A spin-6 Bose gas with collision energies 0, 6, 0, 4, 8, 7, 5: bounds for all particle numbers

N bosons of spin f = 6 share one spatial mode, so each has 13 states. With n_F the number of pairs of total spin F = 0, 2, 4, 6, 8, 10, 12,
H = 6 n₂ + 4 n₆ + 8 n₈ + 7 n₁₀ + 5 n₁₂.
Bound the ground-state energy E_N for every N, and the energy per pair e = lim 2E_N/N².

Bounds are rounded outwards (lower ones down, upper ones up), and the certificate's constant and x_F terms down. Gaps and percentages come from the printed numbers, and pair fractions are rounded to sum to 1.

The energy per pair is linear in the fractions x_F of pairs with each F, and any condensate bounds it from above. In one Zeeman state the x_F are squared Clebsch–Gordan coefficients, and the energies are about 5 for |6⟩, 5.957 for |5⟩, 6.518 for |4⟩, 5.681 for |3⟩, 4.643 for |2⟩, 5.185 for |1⟩ and 4.798 for |0⟩. The lowest has x = (0, 0, 490/2431, 504/3553, 36/247, 1320/7429, 2475/7429). Among all superpositions of two Zeeman states, the following have the two lowest interior minima. The state √p |6⟩ + √(1 − p) |−5⟩ has at most 5 p² + (137/23) (1 − p)² + 5.4430 p(1 − p), which is at most 4.059 at p = 0.587. The state √p |6⟩ + √(1 − p) |−6⟩ has at most 5 p² + 5 (1 − p)² + 6.4515 p(1 − p), which is at most 4.113 at p = 1/2. Varying all 13 amplitudes gives e ≤ 3.968, with x ≈ (0.014, 0.124, 0.214, 0.122, 0.024, 0.017, 0.485).

For k = 1, …, 12, the rank-k multipole's square, N + 2 Σ R_k(F) n_F with the 6j symbol R_k(F) = 13{6 6 F; 6 6 k}, isn't negative. So G_k = Σ R_k(F) x_F ≥ −1/(N − 1), which tends to 0. Minimizing over the x_F under such conditions bounds e from below. Start from e ≥ 0 at x₀ = 1, and each time impose the violated one that gains most. Only the closest runners-up are named, and bounds come from the unrounded minima.
1. G₉ = (−9044 x₀ + 4522 x₂ − 3192 x₄ + 1505 x₆ + 2762 x₈ + 349 x₁₀ + 4 x₁₂)/9044 is −1 there. Imposing G₉ ≥ 0 gives e ≥ 2.482, at x₂ = 12/29 and x₄ = 17/29. In its place, G₁ (which was −1.0) would give 2.352, G₇ (which was −1.0) would give 0.950 and G₃ (which was −1.0) would give no gain.
2. G₁ = (−42 x₀ − 39 x₂ − 32 x₄ − 21 x₆ − 6 x₈ + 13 x₁₀ + 36 x₁₂)/42 is −0.831 there. Imposing G₁ ≥ 0 gives e ≥ 3.641, at x₄ ≈ 0.191, x₆ ≈ 0.404 and x₁₂ ≈ 0.405. In its place, G₄ (which was −0.065) would give 2.636, G₆ (which was −0.21) would give 2.615 and G₃ (which was −0.21) would give 2.574.
3. G₈ = (49742 x₀ − 23902 x₂ + 17461 x₄ − 16485 x₆ + 18657 x₈ + 6193 x₁₀ + 121 x₁₂)/49742 is −0.066 there. Imposing G₈ ≥ 0 gives e ≥ 3.714, at x₂ ≈ 0.195, x₄ ≈ 0.291, x₆ ≈ 0.028 and x₁₂ ≈ 0.486. In its place, G₄ (which was −0.094) would give 3.686.
4. G₆ = (14212 x₀ − 1938 x₂ − 3800 x₄ + 5253 x₆ − 4710 x₈ + 5797 x₁₀ + 484 x₁₂)/14212 is −0.077 there. Imposing G₆ ≥ 0 gives e ≥ 3.785, at x₂ ≈ 0.0745, x₄ ≈ 0.2445, x₆ ≈ 0.2072, x₈ ≈ 0.0470 and x₁₂ ≈ 0.4268. In its place, G₁₀ (which was −0.068) would give 3.753.
5. G₄ = (47124 x₀ + 17136 x₂ − 17297 x₄ − 12600 x₆ + 16542 x₈ − 1584 x₁₀ + 9801 x₁₂)/47124 is −0.0128 there. Imposing G₄ ≥ 0 gives e ≥ 3.800, at x₀ ≈ 0.004, x₂ ≈ 0.086, x₄ ≈ 0.240, x₆ ≈ 0.194, x₈ ≈ 0.044 and x₁₂ ≈ 0.432.
All 12 now hold. As Σ x_F = 1,
6 x₂ + 4 x₆ + 8 x₈ + 7 x₁₀ + 5 x₁₂ ≥ 3.8 + 9.987 G₉ + 1.03 G₁ + 4.126 G₈ + 1.957 G₆ + 1.134 G₄ + 1.2219 x₁₀,
so for every N, 3.8 N(N − 1) − 18.234 N ≤ 2E_N ≤ 3.968 N(N − 1). This certificate is rounded.

Unrounded, the best condensate has, for k ≤ 8, G₁ ≈ 0.064, G₂ ≈ 0.46, G₃ ≈ 0.17, G₄ ≈ 0.056, G₅ ≈ 0.092, G₆ ≈ 0.00029, G₇ ≈ 0.017, G₈ ≈ 0.0014. With its energy rounded up to 3.968, the excess of 0.168 over 3.8 comes from the certificate's terms (multiplier times value in the unrounded state), led by 1.03·0.0637 for G₁ (39%), 1.134·0.0562 for G₄ (38%), 1.2219·0.0168 for x₁₀ (12%), 9.987·0.00105 for G₉ (6%) and 4.126·0.00140 for G₈ (3%). The other 2% is rounding and smaller terms.

Any q of the bosons have at least the q-particle ground energy, so that energy per pair also bounds e. It can be taken for the plain H, or after subtracting the best multiples of the G_k.
q | levels | e ≥, plain | e ≥, with G_k | gap | time
2 | 7 | 0.000 | 3.800 | 12% | 1 ms
3 | 25 | 2.365 | 3.800 | 12% | 0.2 s
4 | 86 | 2.815 | 3.800 | 12% | 0.8 s
6 | 676 | 3.342 | 3.802 | 12% | 4 s
Gaps are shares of 70/13 − 3.968, the gain over the mean pair energy. So 3.802 ≤ e ≤ 3.968, with the lower bound from the row q = 6, whose own certificate isn't printed. With the energy capped at that upper bound, the linear program proves that the optimal condensate has x₀ ≤ 0.047 and a spin per boson, √(42 G₁), of at most 2.37.

At finite N, the bounds on E_N are:
N | ≥ (same certificate) | ≥ (linear program at this N) | ≤ (diagonalization) | ≤ (condensate)
4 | −13.7 | 7.9 | 16.9 | 23.9
5 | −7.6 | 15.8 | 32.0 | 39.7
6 | 2.2 | 29.1 | 50.2 | 59.6
8 | 33.4 | 68.0 | 99.4 | 111.2
9 | 54.7 | 93.1 | 130.2 | 142.9